Anticommutation bounds for the Kitaev model in a field on a trivalent cage of 4 quadrilaterals and 4 pentagons

With Pauli matrices X, Y, Z on 12 sites, H is the sum of
−XᵢXⱼ on i–j = 1–7, 2–3, 4–5, 6–10, 8–9, 11–12
−YᵢYⱼ on i–j = 1–4, 2–8, 3–12, 5–11, 6–7, 9–10
−2ZᵢZⱼ on i–j = 1–2, 3–4, 5–6, 7–8, 9–12, 10–11
−2Zᵢ on every site
Bound its lowest eigenvalue E₀.

Bounds, including those on the stars' eigenvalues, are rounded outwards (lower ones down, upper ones up). Percentages come from the printed bounds.

The 30 terms alone give E₀ ≥ −12×1 − 18×2 = −48. If strings P anticommute in pairs, (Σ cP)² = Σ c². Split H into such groups, and add up their minima:
  −X₁X₇ − Y₁Y₄ − 2Z₁Z₂ ≥ −√6
  −X₂X₃ − Y₂Y₈ − 2Z₂ ≥ −√6
  −X₄X₅ − Y₅Y₁₁ − 2Z₅Z₆ ≥ −√6
  −X₆X₁₀ − Y₆Y₇ − 2Z₆ ≥ −√6
  −X₈X₉ − Y₉Y₁₀ − 2Z₉ ≥ −√6
  −X₁₁X₁₂ − Y₃Y₁₂ − 2Z₁₂ ≥ −√6
  the 12 terms left, one by one, ≥ −24
So E₀ ≥ −6×√6 − 12×2 ≥ −38.697.

Halving some terms between two groups does better:
  −0.5X₁X₇ − 0.5Y₁Y₄ − 2Z₁ ≥ −√4.5
  −0.5X₁X₇ − 0.5Y₆Y₇ − 2Z₇ ≥ −√4.5
  −0.5X₂X₃ − 0.5Y₂Y₈ − 2Z₂ ≥ −√4.5
  −0.5X₂X₃ − 0.5Y₃Y₁₂ − 2Z₃Z₄ ≥ −√4.5
  −0.5X₄X₅ − 0.5Y₁Y₄ − 2Z₄ ≥ −√4.5
  −0.5X₄X₅ − 0.5Y₅Y₁₁ − 2Z₅ ≥ −√4.5
  −0.5X₆X₁₀ − 0.5Y₆Y₇ − 2Z₆ ≥ −√4.5
  −0.5X₆X₁₀ − 0.5Y₉Y₁₀ − 2Z₁₀ ≥ −√4.5
  −0.5X₈X₉ − 0.5Y₂Y₈ − 2Z₈ ≥ −√4.5
  −0.5X₈X₉ − 0.5Y₉Y₁₀ − 2Z₉ ≥ −√4.5
  −0.5X₁₁X₁₂ − 0.5Y₃Y₁₂ − 2Z₉Z₁₂ ≥ −√4.5
  −0.5X₁₁X₁₂ − 0.5Y₅Y₁₁ − 2Z₁₀Z₁₁ ≥ −√4.5
  the 6 terms left, one by one, ≥ −12
So E₀ ≥ −12×√4.5 − 6×2 ≥ −37.456.

Or split H into stars, each with the field on a site and half of each of its bonds. Their lowest eigenvalues are at least −3.083 for {1…12}, so E₀ ≥ −36.996.

From above, take a stabilizer state with Z₁ = Z₂ = Z₃ = Z₄ = Z₅ = Z₆ = Z₇ = Z₈ = Z₉ = Z₁₀ = Z₁₁ = Z₁₂ = +1. Then Z₁Z₂ = Z₁·Z₂ = +1, Z₃Z₄ = Z₃·Z₄ = +1, Z₅Z₆ = Z₅·Z₆ = +1, Z₇Z₈ = Z₇·Z₈ = +1, Z₉Z₁₂ = Z₉·Z₁₂ = +1 and Z₁₀Z₁₁ = Z₁₀·Z₁₁ = +1. The other 12 terms average 0, as each anticommutes with one of these (X₁X₇ with Z₁, X₂X₃ with Z₂, X₄X₅ with Z₄, X₆X₁₀ with Z₆, X₈X₉ with Z₈, X₁₁X₁₂ with Z₁₁, Y₁Y₄ with Z₁, Y₂Y₈ with Z₂, …). So E₀ ≤ −18×2 = −36.

A Lanczos vector on 4096 states certifies E₀ ≤ −36.74570. Relative to that upper bound, the groups are 1.9% off, the stars 0.68% and the stabilizer state 2.0%. A moment bound minimizes ⟨H⟩ requiring only ⟨O†O⟩ ≥ 0, for O in the span of 1 and:
  the 36 single Paulis (66 moments after symmetry): E₀ ≥ −37.478, 2.0% off
  the 30 terms, knowing only which anticommute (Lovász): E₀ ≥ −36.987, 0.66% off
  the terms, with their true products (109 moments): E₀ ≥ −36.800, 0.15% off
  + all strings on a site or bond (972 moments, 1 s): E₀ ≥ −36.7465, 0.0022% off
  + products of touching terms (1301 moments, 2 s): E₀ ≥ −36.7459, <0.001% off

Uncertified means of each type of term:
term | Lovász | last relaxation | a ground state
XX | 0.162 | 0.124 | 0.124
YY | 0.162 | 0.124 | 0.124
ZZ | 0.973 | 0.970 | 0.970
Z | 0.973 | 0.984 | 0.985